Ising model on the stuffed kagome lattice, with J₁, J₁′, J₂ and Y

The infinite stuffed kagome lattice consists of the integer points (x, y), of type A where x and y are both even and B elsewhere, with metric R² = x² + xy + y². Each site has a spin σ = ±1, and H = Σ J σᵢσⱼ + Σ Y σᵢσⱼσₖσₗ, counting each pair once, with couplings labelled by symmetry class. Y acts on every image of the rhombus (0,0), (1,0), (−1,1), (0,1) (3/2 per site).

class | R² | example | pairs per site
1 | 1 | (0,0) to (1,0), A–B | 3/2
1′ | 1 | (1,0) to (0,1), B–B | 3/2
2 | 3 | (0,0) to (1,1), A–B | 3/2

Bound the ground-state energy per site, E₀, for (J₁, J₁′, J₂, Y) = (6, 6, 1, 1), (−5, −3, 3, 2), (3, −1, −1, −1) and (2, 2, −2, 1).

With spatial averages C = ⟨σᵢσⱼ⟩ and U = ⟨σᵢσⱼσₖσₗ⟩, the energy per site is E = (3/2)J₁C₁ + (3/2)J₁′C₁′ + (3/2)J₂C₂ + (3/2)YU. An inequality that holds in every state of a small cluster can be averaged over all the cluster's symmetry images. That makes it a linear constraint on these moments in any configuration, periodic or not. Below, a, b, c, … are the values on a cluster's sites, in order, and brackets give the classes of their pairs. Each step adds a constraint that the last optimum violates, and minimizes E again. The steps were picked from a wider search, with the final certificate known.

For (6, 6, 1, 1), E = 9C₁ + 9C₁′ + (3/2)C₂ + (3/2)U. Term by term, E ≥ −21 at the moments (C₁, C₁′, C₂, U) = (−1, −1, −1, −1).
On the equilateral triangle a (0,0), b (1,0), c (0,1) [ab, ac in class 1; bc in 1′], ⟨(a+b+c)²⟩ = 3 + 4C₁ + 2C₁′ ≥ 1, as the sum is odd, so L₁ = 1 + 2C₁ + C₁′ ≥ 0. It was −2 at the last optimum; now linear programming gives E ≥ −12 at (0, −1, −1, −1).
On the equilateral triangle a (1,0), b (0,1), c (1,1) [all pairs in class 1′], (a+b+c)² ≥ 1 gives L₂ = 1 + 3C₁′ ≥ 0. It was −2; now E ≥ −9 at (−1/3, −1/3, −1, −1).
On (0,0), (1,0), (1,1) [ab in 1; bc in 1′; ac in 2], (a+b+c)² ≥ 1 gives L₃ = 1 + C₁ + C₁′ + C₂ ≥ 0. It was −2/3; now E ≥ −8 at (−1/3, −1/3, −1/3, −1).
On the rhombus a (0,0), b (1,0), c (−1,1), d (0,1), add these lines, whose means follow the arrows:
  ab + ac → 2C₁
  bd + cd → 2C₁′
  2abcd → 2U
Over 2⁴ states the least sum is −2, so L₄ = 1 + C₁ + C₁′ + U ≥ 0. It was −2/3; now E ≥ −7 at (−1/3, −1/3, −1/3, −1/3).
The certificate is E + 7 = 3L₁ + L₂ + (3/2)L₃ + (3/2)L₄, in which no term is negative. From above, a search of periodic cells suggests σ = −1 only at (0,0), (2,0), (0,1), (3,1), (0,2), (1,2), with periods (2,2), (−2,4) (12-site √3×√3 cell). Per cell 12 of 18, 12 of 18 and 12 of 18 pairs are antiparallel, which matches the optimum, so E₀ = −7.
Relative to the ordering energy (a uniformly random configuration’s energy minus this one’s), 7, the gap went 200%, 71%, 29%, 14%, 0, and dropping one constraint reopens it to 57% (L₁), 29% (L₂), 14% (L₃) or 14% (L₄). For general couplings the multipliers are (3J₁ − 3J₂ − 3Y)/4 on L₁, (2J₁′ − J₁ − J₂ − Y)/4 on L₂, 3J₂/2 on L₃ and 3Y/2 on L₄. Varying Y alone, the proof holds for 0 ≤ Y ≤ 5. Below 0 the structure is beaten by σ = −1 only where y ≡ 0 mod 2 (4-site cell), with moments (−1/3, −1/3, −1/3, 1). Above 5 it is beaten by σ = −1 on type A and σ = +1 on type B, with moments (−1, 1, −1, −1).

For (−5, −3, 3, 2), E = −(15/2)C₁ − (9/2)C₁′ + (9/2)C₂ + 3U. With L₁ to L₄, E ≥ −39/2 at (1, 1, −1, −1).
On the sites of L₃, (a−b+c)² ≥ 1 gives L₅ = 1 − C₁ − C₁′ + C₂ ≥ 0. It was −2; now E ≥ −21/2 at (1, 1, 1, −1).
On the sites of L₄, add:
  −(ab + ac) → −2C₁
  −(bd + cd) → −2C₁′
  2abcd → 2U
Over 2⁴ states the least sum is −2, so L₆ = 1 − C₁ − C₁′ + U ≥ 0. It was −2; now E ≥ −17/2 at (1, −1/3, −1/3, −1/3).
On the sites of L₁, (b+c−a)² ≥ 1 gives L₇ = 1 − 2C₁ + C₁′ ≥ 0. It was −4/3, but (1/3, −1/3, −1, −1) still reaches −17/2.
On a (1,−1), b (0,0), c (1,0), d (2,0), e (0,1), add:
  −bc → −C₁
  ad + de → 2C₂
  abce → U
Over 2⁵ states the least sum is −2, so L₈ = 2 − C₁ + 2C₂ + U ≥ 0. It was −4/3; now E ≥ −15/2 at (1/2, 0, −1/2, −1/2).
The certificate is E + 15/2 = 3L₅ + (9/4)L₆ + (3/4)L₇ + (3/4)L₈. Take σ = −1 only at (0,0), (1,0), (3,0), (0,1), (3,1), (0,3), (1,3), with periods (4,0), (0,4) (16-site 2×2 cell). Per cell 6 of 24, 12 of 24 and 18 of 24 pairs are antiparallel, which matches the optimum, so E₀ = −15/2.
Relative to the ordering energy, 15/2, the gap went 160%, 40%, 13%, 13%, 0, and dropping one constraint reopens it to 80% (L₅), 40% (L₆), 13% (L₇) or 13% (L₈). For general couplings the multipliers are (3J₂ − 3J₁ − 6J₁′ − 9Y)/8 on L₅, (15Y − 3J₁ − 6J₁′ − 9J₂)/16 on L₆, (6J₁′ − 9J₁ − 3J₂ − 3Y)/16 on L₇ and (3J₁ + 6J₁′ + 9J₂ + 9Y)/16 on L₈. Varying Y alone, the proof holds for 2/3 ≤ Y ≤ 14/3. Below 2/3 the structure is beaten by σ = +1 everywhere, with moments (1, 1, 1, 1).

For (3, −1, −1, −1), E = (9/2)C₁ − (3/2)C₁′ − (3/2)C₂ − (3/2)U. With L₁ to L₈, E ≥ −9 at (−1, 1, 1, 1).
On the sites of L₃, (a+b−c)² ≥ 1 gives L₉ = 1 + C₁ − C₁′ − C₂ ≥ 0. It was −2; now E ≥ −6 at (−1, 1, −1, 1).
On the sites of L₄, add:
  ab + ac → 2C₁
  −(bd + cd) → −2C₁′
  −2abcd → −2U
Over 2⁴ states the least sum is −2, so L₁₀ = 1 + C₁ − C₁′ − U ≥ 0. It was −2; now E ≥ −4 at (−1/3, −1/3, 1, 1).
On the sites of L₈, add:
  bc → C₁
  −(ad + de) → −2C₂
  −abce → −U
Over 2⁵ states the least sum is −2, so L₁₁ = 2 + C₁ − 2C₂ − U ≥ 0. It was −4/3; now E ≥ −15/4 at (−1/2, 0, 1/2, 1/2).
The certificate is E + 15/4 = (15/16)L₁ + (9/8)L₉ + (21/16)L₁₀ + (3/16)L₁₁. Take σ = +1 only at (0,0), (1,1), (2,1), (1,2), (3,2), (2,3), (3,3), with periods (4,0), (0,4) (16-site 2×2 cell). Per cell 18 of 24, 12 of 24 and 6 of 24 pairs are antiparallel, which matches the optimum, so E₀ = −15/4.
Relative to the ordering energy, 15/4, the gap went 140%, 60%, 6.7%, 0, and dropping one constraint reopens it to 33% (L₁), 60% (L₉), 60% (L₁₀) or 6.7% (L₁₁). The simpler choice of σ = −1 on type A and σ = +1 on type B has moments (−1, 1, −1, −1), so the certificate's nonzero term is L₁₁ = 4, and it lies (3/16)·4 = 3/4 above the lower bound.

For (2, 2, −2, 1), E = 3C₁ + 3C₁′ − 3C₂ + (3/2)U. With L₁ to L₁₁, E ≥ −11/2 at (−1/3, −1/3, 1, −1/3).
The certificate is E + 11/2 = (3/4)L₁ + (1/4)L₂ + (3/2)L₄ + 3(1 − C₂). Take σ = −1 only where x − y ≡ 0 mod 3 (12-site √3×√3 cell). Per cell 12 of 18, 12 of 18 and 0 of 18 pairs are antiparallel, which matches the optimum, so E₀ = −11/2.
Relative to the ordering energy, 11/2, dropping one constraint reopens the gap to 9.1% (L₂) or 18% (L₄). Dropping just L₁ costs nothing. As U = −1/3 − (1/2)L₁ − (1/6)L₂ + L₄, any configuration within ε of E₀ has −1/3 − (2/3)ε ≤ U ≤ −1/3 + (2/3)ε.

The searches whose results were kept took 0.8 s.